Bazley against Temple for masses 3/2, 1 and 5 and charges −1, −1 and 4

In the 3D continuum (ħ = 1), three particles with masses 3/2, 1 and 5 and charges −1, −1 and 4 have
H = p₁²/3 + p₂²/2 + p₃²/10 + 1/r₁₂ − 4/r₁₃ − 4/r₂₃.
E is the bottom of the spectrum at zero total momentum.

Final and intermediate bounds are rounded outwards (lower ones down, upper ones up), with the masses around a fixed centre rounded up. Gaps come from the printed bounds.

1. Bazley's projection. Since p₃² = (p₁ + p₂)² = p₁²/4 − p₂²/3 + (4/3)((3/4)p₁ + p₂)², the kinetic energy is at least that of masses 1.40 and 1.08 around a fixed centre. Without 1/r₁₂ the ground state is exp(−5.6r₁₃ − 4.32r₂₃), at −11.2 − 8.64 = −19.84, and the next level is 6.48 higher. That alone gives E ≥ −19.84. The bare ground state has ⟨r₁₂⟩ = 3/11.2 + 3/8.64 − (3·5.6² + 7·5.6·4.32 + 3·4.32²)/(2·9.92³) ≤ 0.4515, so by Cauchy–Schwarz 1/r₁₂ is at least 1/0.4515 times its projector. That lifts this one state and leaves the next level where it is.
E ≥ −19.84 + min(1/0.4515, 6.48) ≥ −17.626. It also shows that H's second level is at least −13.36.

2. Unscreened exponents. For ψ = exp(−4.62r₁₃ − 3.33r₂₃),
Hψ/ψ = −15.90258 + 0.004/r₁₃ − 0.004/r₂₃ + 1/r₁₂ − 3.07692·cos θ, with θ the angle at 3.
1/r₁₃ has mean and standard deviation 4.62, and 1/r₂₃ has 3.33; cos θ has mean 0 and variance 1/3. These are independent. Particle 2's cloud has the potential 1/r − (3.33 + 1/r)e^(−6.66r), and ⟨1/r₁₂²⟩ = ∫k dk/((1 + k²/85.3776)(1 + k²/44.3556))².
⟨1/r₁₂⟩ = 4.62·3.33·(4.62² + 3·4.62·3.33 + 3.33²)/7.95³ ≈ 2.406224
⟨1/r₁₂²⟩ = 2·15.3846²·32.4333/10.2555² − 8·15.3846⁴·ln(4.62/3.33)/10.2555³ ≈ 9.933566, so Var(1/r₁₂) ≈ 4.1437
⟨1/(r₁₂r₁₃)⟩ = 4.62²·3.33·11.28/7.95² ≈ 12.68537, so their covariance is about 1.5686
⟨1/(r₁₂r₂₃)⟩ = 3.33²·4.62·12.57/7.95² ≈ 10.18900, so their covariance is about 2.1763
⟨cos θ/r₁₂⟩ = 15.3846²/7.95³ ≈ 0.47105
H's mean is −15.90258 + 0.004·4.62 − 0.004·3.33 + 2.406224, between −13.492 and −13.491, so E ≤ −13.491. Its variance, about (0.004·4.62)² + (0.004·3.33)² + 3.07692²/3 + 4.1437 + 0.008·1.5686 − 0.008·2.1763 − 6.15384·0.47105, is at most 4.397.
Temple's inequality, mean − variance/(second level − mean), gives E ≥ −13.492 − 4.397/(13.491 − 13.36) ≥ −47.057.

3. Screened exponents. For ψ = exp(−4.4r₁₃ − 3r₂₃),
Hψ/ψ = −5171/375 − 14/(75r₁₃) − 0.4/r₂₃ + 1/r₁₂ − 2.64·cos θ.
1/r₁₃ has mean and standard deviation 4.4, and 1/r₂₃ has 3.
⟨1/r₁₂⟩ = 4.4·3·(4.4² + 3·4.4·3 + 3²)/7.4³ ≈ 2.213768
⟨1/r₁₂²⟩ = 2·13.2²·28.36/10.36² − 8·13.2⁴·ln(4.4/3)/10.36³ ≈ 8.423971, so Var(1/r₁₂) ≈ 3.5232
⟨1/(r₁₂r₁₃)⟩ = 4.4²·3·10.4/7.4² ≈ 11.03053, so their covariance is about 1.2900
⟨1/(r₁₂r₂₃)⟩ = 3²·4.4·11.8/7.4² ≈ 8.533236, so their covariance is about 1.8919
⟨cos θ/r₁₂⟩ = 13.2²/7.4³ ≈ 0.42998
H's mean is −5171/375 − (14/75)·4.4 − 0.4·3 + 2.213768, between −13.597 and −13.596, so E ≤ −13.596. Its variance, about ((14/75)·4.4)² + (0.4·3)² + 2.64²/3 + 3.5232 − (28/75)·1.2900 − 0.8·1.8919 − 5.28·0.42998, is at most 3.696.
Temple's inequality gives E ≥ −13.597 − 3.696/(13.596 − 13.36) ≥ −29.259.

4. Retuned exponents, aimed at Temple's bound. For ψ = exp(−4.48r₁₃ − 3.03r₂₃),
Hψ/ψ = −2130857/150000 − 44/(375r₁₃) − 0.364/r₂₃ + 1/r₁₂ − 2.71488·cos θ.
1/r₁₃ has mean and standard deviation 4.48, and 1/r₂₃ has 3.03.
⟨1/r₁₂⟩ = 4.48·3.03·(4.48² + 3·4.48·3.03 + 3.03²)/7.51³ ≈ 2.2425423
⟨1/r₁₂²⟩ = 2·13.5744²·29.2513/10.8895² − 8·13.5744⁴·ln(4.48/3.03)/10.8895³ ≈ 8.6469404, so Var(1/r₁₂) ≈ 3.6179
⟨1/(r₁₂r₁₃)⟩ = 4.48²·3.03·10.54/7.51² ≈ 11.364737, so their covariance is about 1.3181
⟨1/(r₁₂r₂₃)⟩ = 3.03²·4.48·11.99/7.51² ≈ 8.7438476, so their covariance is about 1.9489
⟨cos θ/r₁₂⟩ = 13.5744²/7.51³ ≈ 0.43503
H's mean is −2130857/150000 − (44/375)·4.48 − 0.364·3.03 + 2.2425423, between −13.592 and −13.591, so E ≤ −13.591. Its variance, about ((44/375)·4.48)² + (0.364·3.03)² + 2.71488²/3 + 3.6179 − (88/375)·1.3181 − 0.728·1.9489 − 5.42976·0.43503, is at most 3.478.
Temple's inequality gives E ≥ −13.592 − 3.478/(13.591 − 13.36) ≥ −28.649.

Result: −17.626 ≤ E ≤ −13.596. Relative to the trial state's total binding, 13.596, the gaps are 45.9% (no repulsion), 29.6% (Bazley), 246% (Temple, unscreened exponents), 115% (Temple, screened exponents) and 111% (Temple, retuned exponents). A large basis gives −13.666 (uncertified), 3.96 above the lower bound and 0.07 below the upper. By Eckart's inequality, the ground state's weight in exp(−4.4r₁₃ − 3r₂₃) is at least (13.596 − 13.36)/(17.626 − 13.36) ≥ 0.05.

Second case. Three particles with masses 3/2, 1 and 5 and charges −3/4, −1 and 4 have
H = p₁²/3 + p₂²/2 + p₃²/10 + 3/(4r₁₂) − 3/r₁₃ − 4/r₂₃.

1. Bazley's projection. Since p₃² = (p₁ + p₂)² = p₁²/10 − p₂²/9 + (10/9)(0.9p₁ + p₂)², the kinetic energy is at least that of masses 1.46 and 1.03 around a fixed centre. Without 3/(4r₁₂) the ground state is exp(−4.38r₁₃ − 4.12r₂₃), at −6.57 − 8.24 = −14.81, and the next level is 4.9275 higher. That alone gives E ≥ −14.81. The bare ground state has ⟨r₁₂⟩ = 3/8.76 + 3/8.24 − (3·4.38² + 7·4.38·4.12 + 3·4.12²)/(2·(17/2)³) ≤ 0.5154, so by Cauchy–Schwarz 3/(4r₁₂) is at least (3/4)/0.5154 times its projector.
E ≥ −14.81 + min((3/4)/0.5154, 4.9275) ≥ −13.355. It also shows that H's second level is at least −9.883.

2. Unscreened exponents. For ψ = exp(−3.46r₁₃ − 3.33r₂₃),
Hψ/ψ = −355231/30000 − 1/(750r₁₃) − 0.004/r₂₃ + 3/(4r₁₂) − 2.30436·cos θ, with θ the angle at 3.
1/r₁₃ has mean and standard deviation 3.46, and 1/r₂₃ has 3.33; cos θ has mean 0 and variance 1/3. These are independent. Particle 2's cloud has the potential 1/r − (3.33 + 1/r)e^(−6.66r), and ⟨1/r₁₂²⟩ = ∫k dk/((1 + k²/47.8864)(1 + k²/44.3556))².
⟨1/r₁₂⟩ = 3.46·3.33·(3.46² + 3·3.46·3.33 + 3.33²)/6.79³ ≈ 2.12094
⟨1/r₁₂²⟩ = 2·11.5218²·23.0605/0.8827² − 8·11.5218⁴·ln(3.46/3.33)/0.8827³ ≈ 7.67782, so Var(1/r₁₂) ≈ 3.1794
⟨1/(r₁₂r₁₃)⟩ = 3.46²·3.33·10.12/6.79² ≈ 8.75059, so their covariance is about 1.4121
⟨1/(r₁₂r₂₃)⟩ = 3.33²·3.46·10.25/6.79² ≈ 8.53000, so their covariance is about 1.4673
⟨cos θ/r₁₂⟩ = 11.5218²/6.79³ ≈ 0.42406
H's mean is −355231/30000 − (1/750)·3.46 − 0.004·3.33 + (3/4)·2.12094, between −10.269 and −10.268, so E ≤ −10.268. Its variance, about ((1/750)·3.46)² + (0.004·3.33)² + 2.30436²/3 + (9/16)·3.1794 − 0.002·1.4121 − 0.006·1.4673 − 3.45654·0.42406, is at most 2.082.
Temple's inequality, mean − variance/(second level − mean), gives E ≥ −10.269 − 2.082/(10.268 − 9.883) ≥ −15.677.

3. Screened exponents. For ψ = exp(−3.2r₁₃ − 3.1r₂₃),
Hψ/ψ = −3061/300 − 17/(75r₁₃) − 0.28/r₂₃ + 3/(4r₁₂) − 1.984·cos θ.
1/r₁₃ has mean and standard deviation 3.2, and 1/r₂₃ has 3.1.
⟨1/r₁₂⟩ = 3.2·3.1·(3.2² + 3·3.2·3.1 + 3.1²)/6.3³ ≈ 1.96815
⟨1/r₁₂²⟩ = 2·9.92²·19.85/0.63² − 8·9.92⁴·ln(3.2/3.1)/0.63³ ≈ 6.61133, so Var(1/r₁₂) ≈ 2.7377
⟨1/(r₁₂r₁₃)⟩ = 3.2²·3.1·9.4/6.3² ≈ 7.51811, so their covariance is about 1.2200
⟨1/(r₁₂r₂₃)⟩ = 3.1²·3.2·9.5/6.3² ≈ 7.36064, so their covariance is about 1.2594
⟨cos θ/r₁₂⟩ = 9.92²/6.3³ ≈ 0.39355
H's mean is −3061/300 − (17/75)·3.2 − 0.28·3.1 + (3/4)·1.96815, between −10.321 and −10.320, so E ≤ −10.320. Its variance, about ((17/75)·3.2)² + (0.28·3.1)² + 1.984²/3 + (9/16)·2.7377 − 0.34·1.2200 − 0.42·1.2594 − 2.976·0.39355, is at most 2.017.
Temple's inequality gives E ≥ −10.321 − 2.017/(10.320 − 9.883) ≥ −14.937.

4. Retuned exponents, aimed at Temple's bound. For ψ = exp(−3.3r₁₃ − 3.21r₂₃),
Hψ/ψ = −10.90146 − 0.14/r₁₃ − 0.148/r₂₃ + 3/(4r₁₂) − 2.1186·cos θ.
1/r₁₃ has mean and standard deviation 3.3, and 1/r₂₃ has 3.21.
⟨1/r₁₂⟩ = 3.3·3.21·(3.3² + 3·3.3·3.21 + 3.21²)/6.51³ ≈ 2.03391
⟨1/r₁₂²⟩ = 2·10.593²·21.1941/0.5859² − 8·10.593⁴·ln(3.3/3.21)/0.5859³ ≈ 7.06038, so Var(1/r₁₂) ≈ 2.9236
⟨1/(r₁₂r₁₃)⟩ = 3.3²·3.21·9.72/6.51² ≈ 8.01747, so their covariance is about 1.3056
⟨1/(r₁₂r₂₃)⟩ = 3.21²·3.3·9.81/6.51² ≈ 7.87102, so their covariance is about 1.3422
⟨cos θ/r₁₂⟩ = 10.593²/6.51³ ≈ 0.40672
H's mean is −10.90146 − 0.14·3.3 − 0.148·3.21 + (3/4)·2.03391, between −10.314 and −10.313, so E ≤ −10.313. Its variance, about (0.14·3.3)² + (0.148·3.21)² + 2.1186²/3 + (9/16)·2.9236 − 0.21·1.3056 − 0.222·1.3422 − 3.1779·0.40672, is at most 1.716.
Temple's inequality gives E ≥ −10.314 − 1.716/(10.313 − 9.883) ≥ −14.305.

Result: −13.355 ≤ E ≤ −10.320. Relative to the trial state's total binding, 10.320, the gaps are 43.5% (no repulsion), 29.4% (Bazley), 51.9% (Temple, unscreened exponents), 44.7% (Temple, screened exponents) and 38.6% (Temple, retuned exponents). A large basis gives −10.372 (uncertified). By Eckart's inequality, the ground state's weight in exp(−3.2r₁₃ − 3.1r₂₃) is at least (10.320 − 9.883)/(13.355 − 9.883) ≥ 0.12.